Is there a gap in a qubit chain with the moves 011 ↔ 110 and 101 ↔ 111?

Each site of an infinite chain has the states |0⟩, |1⟩, and H = Σhᵢ, where hᵢ acts on 3 consecutive sites as P₁ + P₂ + 2P₃, with orthogonal projectors on
P₁: 2|011⟩ + |110⟩
P₂: |101⟩ − 2|111⟩
P₃: |001⟩
Bound Δ, the infimum of the positive spectrum over all finite defects and domain walls between zero-energy states.

All bounds are rounded outwards (lower ones down, upper ones up). The percentage width comes from the printed bounds, as does the percentage after “at least”, which is rounded down.

Up to period 3, the repeating pattern on which no term acts is 0.

Upper bounds. H maps a finite defect in such patterns only to other shapes and positions of it, and any positive level among these is at least Δ (z is the Bloch phase per step, tried at ±1). A search of hundreds of defects for low levels gave these examples:
- …000 11 000… only hops, in steps of 1. On it 5H = 15 + 2z + 2z⁻¹. At z = −1 this is 11/5.
- …000 1 000… cannot move. On it H = 2.

On 4 sites, h₁+h₂ splits the strings on which it acts into connected classes:
0001 (and 2 more with this spectrum): 2
0011 0110 1100: [[14,2,0], [2,5,2], [0,2,1]]/5, characteristic polynomial 25x³ − 100x² + 81x − 2, eigenvalues 0.0255, 1.09, 2.89
0101 0111 1010 1011 1101 1110 1111: [[1,−2,0,0,0,0,0], [−2,8,0,0,2,0,0], [0,0,1,0,0,−2,0], [0,0,0,5,0,2,−2], [0,2,0,0,2,0,−2], [0,0,−2,2,0,5,0], [0,0,0,−2,−2,0,8]]/5, eigenvalues 0, 0.0336, 0.234, 0.654, 1.35, …

On 5 sites, h₁+h₂+h₃ has these classes:
00001 (and 5 more with this spectrum): 2
00011 00110 01100 11000: [[14,2,0,0], [2,15,2,0], [0,2,5,2], [0,0,2,1]]/5, characteristic polynomial 25x⁴ − 175x³ + 377x² − 241x + 6, eigenvalues 0.0259, 1.09, 2.53, 3.36
the 19 strings connected to 00101: eigenvalues 0.00562, 0.0352, 0.181, 0.236, …

A short certificate, checked exactly, is M = 0.38{h₃,h₄} + 0.62{h₄,h₅} + 0.4{h₂,h₄} + 0.6{h₃,h₅} + 0.25{h₁,h₄} + 0.75{h₂,h₅} + {h₁,h₅} + ΣᵢΣ_P aᵢ(P) g(P) Pᵢ ≥ 0, where h = Σg(P) P:
projector | g | a₁, a₂, a₃, a₄, a₅ | g − Σa
P₁ | 1 | 0.01, 0.13, 0.25, 0.25, −0.08 | 0.44
P₂ | 1 | 0.02, 0.01, 0.25, 0.3, −0.02 | 0.44
P₃ | 2 | 0.05, 0.05, 1.1, 0.2, 0.16 | 0.44
The anticommutators have total weight 1 at each distance up to 4, as in H², and farther terms commute and have products ≥ 0. So the translates of M add up to at most H² − 0.44H, and Δ ≥ 0.44.

Lower bounds. Let εₘ be the least nonzero level of m consecutive terms with open ends. Terms more than 2 apart commute, so their products are ≥ 0, and ‖h‖ ≤ 2. Squaring the block and adding its translates, as Knabe did, then gives Δ ≥ (mεₘ − 2² × 2)/(m − 2), which no length below makes positive. More flexibly, a semidefinite program makes Σᵢⱼhᵢhⱼ/(m − |i − j|) − γΣhᵢ/m + Y⊗1 − 1⊗Y ≥ 0 on the block, where Y acts on the excited states of m − 1 terms, within each class of strings that they connect. Over all translates Y cancels and only distant products are missing, so H² ≥ γH and Δ ≥ γ.
m | largest matrix | εₘ ≥ | in the class of | unknowns in Y | γ | seconds
3 | 19 | 0.00562 | 00101 | 30 | fails (≈ −0.38) | 0.03
4 | 46 | 0.00608 | 000101 | 206 | 0.435 | 0.1
5 | 103 | 0.00609 | 0000101 | 1106 | 0.588 | 1
6 | 221 | 0.00609 | 00000101 | 5393 | 0.705 | 42
7 | 463 | 0.00609 | 000000101 | – | not run | 0.2

What mattered at m = 5. Each version of that inequality is limited by a worst block state (uncertified), whose products at distance 0, 1, … add up to about the best γ, in units of its energy. With Y = 0 it has 3, 32, 59, 6, <1% of its energy on successive terms, whereas Y forces equal shares.
version | % of its energy in the leading parts of h | products by distance | γ
Y = 0 | P₁: 69, P₃: 22, P₂: 9 | 1.221, −1.548, 0.047, 0.005, 0.0002 | none
no products beyond distance 2 | P₂: 64, P₁: 36 | 1.000, −1.058, 0.404 | 0.346
full | P₂: 63, P₁: 37, the rest: <1 | 1.000, −1.086, 0.452, 0.131, 0.092 | 0.588

So 0.705 ≤ Δ ≤ 2, a width of 65% of the upper bound. The level ε₇ ≤ 0.00610, with 3, 34, 58, 5, <1, ≈0, ≈0% of its energy on successive terms, lies at least 99% below Δ: the ends put it inside the bulk gap.